Solvable potentials from below for a quadratic-plus-quartic potential in three dimensions

(a) A particle in three dimensions has H = −∇² + V with V = r⁴/4 + 4r² (ħ²/2m = 1). E₀ < E₁ < … are its levels with angular momentum ℓ = 3. Bound the first levels from below, each by its own solvable potential, and enclose the spacing E₁ − E₀.
(b) As in (a), with V = 4r⁴ + 4r².

Bounds are rounded outwards (lower ones down, upper ones up). Percentages and bounds on E₁ − E₀ come from the rounded numbers as printed.

(a) Writing ψ = r³Yf(r), with Y a spherical harmonic, makes f a radial function in 9 dimensions, with ∇²f = f″ + 8f′/r and weight r⁸.

By the min–max principle, V ≥ V₀ + C everywhere puts each level at least C above the matching level of V₀. The best V₀ can differ for each n.

Level n = 0. The harmonic potential V₀ = 81r²/16 has levels eₙ = (9/4)(4n + 9). Since
  V − V₀ + 289/256 = r⁴/4 − 17r²/16 + 289/256 = (1/4)(r² − 17/8)² ≥ 0
min–max gives E₀ ≥ 81/4 − 289/256 = 4895/256.

Level n = 1. The harmonic potential V₀ = 49r²/9 has levels eₙ = (7/3)(4n + 9). Since
  V − V₀ + 169/81 = r⁴/4 − 13r²/9 + 169/81 = (1/4)(r² − 26/9)² ≥ 0
min–max gives E₁ ≥ 91/3 − 169/81 = 2288/81.

Level n = 2. With the same comparison to V₀ = 49r²/9, min–max gives E₂ ≥ 119/3 − 169/81 = 3044/81.

Upper bounds. The eigenvalues of H on any two-dimensional subspace, its Ritz values, lie above E₀ and E₁ in turn. Take φ = r^(1/4) e^(−5r²/4) and the orthogonal χ = (r² − 19/10)φ. Matrix elements are taken as (g, Hh) = ∫(g′h′ + Vgh). Averaging over the normalized φ², ⟨rⁿ⁺²⟩/⟨rⁿ⟩ = (2n + 19)/10, so ⟨1/r²⟩ = 2/3, ⟨r²⟩ = 19/10, ⟨r⁴⟩ = 437/100, ⟨r⁶⟩ = 11799/1000 and ⟨r⁸⟩ = 365769/10000. Then
  (φ, Hφ) = ⟨r⁴/4 + 41r²/4 − 5/4 + 1/(16r²)⟩ = 437/400 + 779/40 − 5/4 + 1/24 = 23231/1200
  (φ, Hχ) = ⟨r⁶/4 + 391r⁴/40 − 1029r²/40 + 47/16 − 19/(160r²)⟩ = 11799/4000 + 170867/4000 − 19551/400 + 47/16 − 19/240 = −529/1500
  (χ, Hχ) = ⟨r⁸/4 + 93r⁶/10 − 19719r⁴/400 + 13163r²/200 − 133/20 + 361/(1600r²)⟩ = 365769/40000 + 1097307/10000 − 8617203/40000 + 250097/2000 − 133/20 + 361/2400 = 659813/30000
  ‖χ‖² = ⟨r⁴ − 19r²/5 + 361/100⟩ = 437/100 − 361/50 + 361/100 = 19/25
The Ritz values solve (E − 23231/1200)(E − 34727/1200) = 279841/1710000, so E₀ ≤ 28979/1200 − √((479/100)² + 279841/1710000) < 19.35 and E₁ ≤ 28979/1200 + √((479/100)² + 279841/1710000) < 28.96.

So 19.12 ≤ E₀ ≤ 19.35 and 28.24 ≤ E₁ ≤ 28.96, which gives 8.89 ≤ E₁ − E₀ ≤ 9.84. Numerically (not certified) the levels are 19.339, 28.942 and 38.978, so the lower bounds 19.12, 28.24 and 37.58 miss by 2.3%, 7.3% and 15% of the first spacing.

(b) Level n = 0. The harmonic potential V₀ = 121r²/9 has levels eₙ = (11/3)(4n + 9). Since
  V − V₀ + 28/5 = 4r⁴ − 85r²/9 + 28/5 = 4(r² − 85/72)² + 163/6480 ≥ 0
min–max gives E₀ ≥ 33 − 28/5 = 137/5.

Level n = 1. The harmonic potential V₀ = 16r² has levels eₙ = 4(4n + 9). Since
  V − V₀ + 9 = 4r⁴ − 12r² + 9 = 4(r² − 3/2)² ≥ 0
min–max gives E₁ ≥ 52 − 9 = 43.

Level n = 2. The harmonic potential V₀ = 81r²/4 has levels eₙ = (9/2)(4n + 9). Since
  V − V₀ + 133/8 = 4r⁴ − 65r²/4 + 133/8 = 4(r² − 65/32)² + 31/256 ≥ 0
min–max gives E₂ ≥ 153/2 − 133/8 = 479/8.

Upper bounds. Take φ = r e^(−5r²/2) and the orthogonal χ = (r² − 11/10)φ. Averaging over the normalized φ², ⟨rⁿ⁺²⟩/⟨rⁿ⟩ = (n + 11)/10, so ⟨1/r²⟩ = 10/9, ⟨r²⟩ = 11/10, ⟨r⁴⟩ = 143/100, ⟨r⁶⟩ = 429/200 and ⟨r⁸⟩ = 7293/2000. Then
  (φ, Hφ) = ⟨4r⁴ + 29r² − 10 + 1/r²⟩ = 143/25 + 319/10 − 10 + 10/9 = 12929/450
  (φ, Hχ) = ⟨4r⁶ + 123r⁴/5 − 519r²/10 + 14 − 11/(10r²)⟩ = 429/50 + 17589/500 − 5709/100 + 14 − 11/9 = −1247/2250
  (χ, Hχ) = ⟨4r⁸ + 101r⁶/5 − 2224r⁴/25 + 8809r²/100 − 187/10 + 121/(100r²)⟩ = 7293/500 + 43329/1000 − 79508/625 + 96899/1000 − 187/10 + 121/90 = 230527/22500
  ‖χ‖² = ⟨r⁴ − 11r²/5 + 121/100⟩ = 143/100 − 121/50 + 121/100 = 11/50
The Ritz values solve (E − 12929/450)(E − 20957/450) = 1555009/1113750, so E₀ ≤ 16943/450 − √((223/25)² + 1555009/1113750) < 28.7 and E₁ ≤ 16943/450 + √((223/25)² + 1555009/1113750) < 46.7.

So 27.4 ≤ E₀ ≤ 28.7 and 43.0 ≤ E₁ ≤ 46.7, which gives 14.3 ≤ E₁ − E₀ ≤ 19.3. Numerically (not certified) the levels are 28.59, 46.47 and 65.91, so the lower bounds 27.4, 43.0 and 59.8 miss by 6.7%, 19% and 34% of the first spacing.